Enclosing the natural occupation numbers of 4-pyrone

4-Pyrone, C₅H₄O₂, is the planar ring O–CH–CH–C(O)–CH–CH, numbered 1 to 6 in that order, with O7 on C4. The ring atoms lie on a circle in the yz plane, with z pointing from its centre to O1 and numbers increasing from +z towards +y, and outside bonds are radial. Its bonds, and their symmetric copies, are O1–C2 = 1.34, C2–C3 = 1.36, C3–C4 = 1.47, C4–O7 = 1.23 and C–H = 1.09 Å. Ĥ is the Coulomb Hamiltonian of 8 π electrons (42 more are frozen) in 7 orbitals: π₁² π₂² π₃² π₄² of Hartree–Fock (RHF) in cc-pVDZ, and the 3 virtual π combinations closest to the STO-3G space. Its rounded integrals define a finite-basis problem, not the continuum one. Energies are in mEh, with totals counted from E(RHF) = −341.382 Eh. The Fock levels are π₁ −670 (66% on O1), π₂ −529 (44% on O7), π₃ −401 (26% each on C2 and C6), π₄ −352 (27% on O7), π₅ 179 (28% on C4), π₆ 224 (26% each on C3 and C5) and π₇ 413 (34% on C4). Percentages are uncertified weights of orbitals on atoms and, below, of vectors in excitations i → a of the RHF determinant (only the largest are listed).

ψ is the lowest of 260 ¹A₁ states (in C₂v), and n₁ ≥ … ≥ n₇ are the eigenvalues of its spin-summed one-electron density matrix. Given sharp floors L under its energy and β under the next level, bound them from the energies E and occupations of trial states φ: the normalized Møller–Plesset wavefunctions through a given order. Bounds are rounded outwards. Widths are taken from the printed bounds; other table entries, intermediate steps and diagnostics use unrounded values.

As an exception, sums of occupations come from their rounded bounds. The margin (±) from Weyl's inequality is rounded up.

The second ¹A₁ level (67% π₄ → π₅), rounded down, is β = 242. A verified Cholesky factorization of Ĥ − β plus a rank-one term proves that only ψ lies below it (this step needs the whole matrix, and is not timed below). A converged Temple bound gives L ≈ −73.602. By Eckart, the angle between φ and ψ has sin²θ ≤ (E − L)/(β − L). Half of any orbital's occupation is a probability, sin²α, and no measurement separates two states by more than their angle, so α moves by at most θ. By min–max this holds for each n_k.

Order 2 lies 3.6581 above L, so θ ≤ arcsin √(3.6581/315.602) ≈ 0.1079. Its n₅ = 0.0501 has α = 0.1589, so ψ's lies between 2 sin²(0.1589 − θ) and 2 sin²(0.1589 + θ), in [0.005, 0.139]. Its n₄ = 1.9557 has α = 1.4215, so ψ's lies between 2 sin²(1.4215 − θ) and 2 sin²(1.4215 + θ), in [1.870, 1.997]. Weyl's inequality with the trace distance gives only n₅ = 0.0501 ± 0.216, which does not even prove it positive. The last column divides by the uncertified true n₅ = 0.0751.
φ | dimension | ms to find φ | E − L | θ ≤ | true θ (uncertified) | n₄ of φ | of ψ | n₅ of φ | of ψ | width/n₅
RHF | 1 | <0.1 | 73.6 | 0.504 | 0.31 | 2 | [1.533, 2] | 0 | [0, 0.467] | 6.2
order 1 | 51 | 0.4 | 14.5 | 0.216 | 0.15 | 1.9773 | [1.799, 2] | 0.0279 | [0, 0.216] | 2.9
order 2 | 222 | 0.7 | 3.66 | 0.108 | 0.079 | 1.9557 | [1.870, 1.997] | 0.0501 | [0.005, 0.139] | 1.8
order 3 | 260 | 0.8 | 1.03 | 0.0571 | 0.042 | 1.9441 | [1.900, 1.976] | 0.0623 | [0.028, 0.109] | 1.1
order 4 | 260 | 0.9 | 0.302 | 0.0310 | 0.022 | 1.9386 | [1.915, 1.959] | 0.0687 | [0.047, 0.094] | 0.63
order 6 | 260 | 1 | 0.0253 | 0.00896 | 0.0061 | 1.9332 | [1.926, 1.940] | 0.0736 | [0.067, 0.081] | 0.19
order 8 | 260 | 2 | 0.00185 | 0.00243 | 0.0016 | 1.9319 | [1.9301, 1.9337] | 0.0748 | [0.0729, 0.0767] | 0.051

With order 8's θ ≤ 0.00243:
occupation | φ's natural orbital | in φ | α | in ψ
n₁ | 88% π₁ | 1.9946 | 1.5189 | [1.9941, 1.9952]
n₂ | 85% π₂ | 1.9581 | 1.4256 | [1.9567, 1.9595]
n₃ | 100% π₃ | 1.9344 | 1.3887 | [1.9327, 1.9362]
n₄ | 89% π₄ | 1.9319 | 1.3852 | [1.9301, 1.9337]
n₅ | 99% π₅ | 0.0748 | 0.1946 | [0.0729, 0.0767]
n₆ | 100% π₆ | 0.0682 | 0.1857 | [0.0664, 0.0700]
n₇ | 100% π₇ | 0.0380 | 0.1383 | [0.0366, 0.0394]

The weak occupations, from n₅ on, add up to [0.175, 0.187], while 8 less the others gives [0.175, 0.187]. Between 0.02 and 1.98, a common rule for choosing active orbitals, lie n₂ to n₇, and provably no others. Lowering L by 0.1 would widen n₅ to [0.061, 0.090], by 1 to [0.038, 0.124] and by 10 to [0.0006, 0.2626].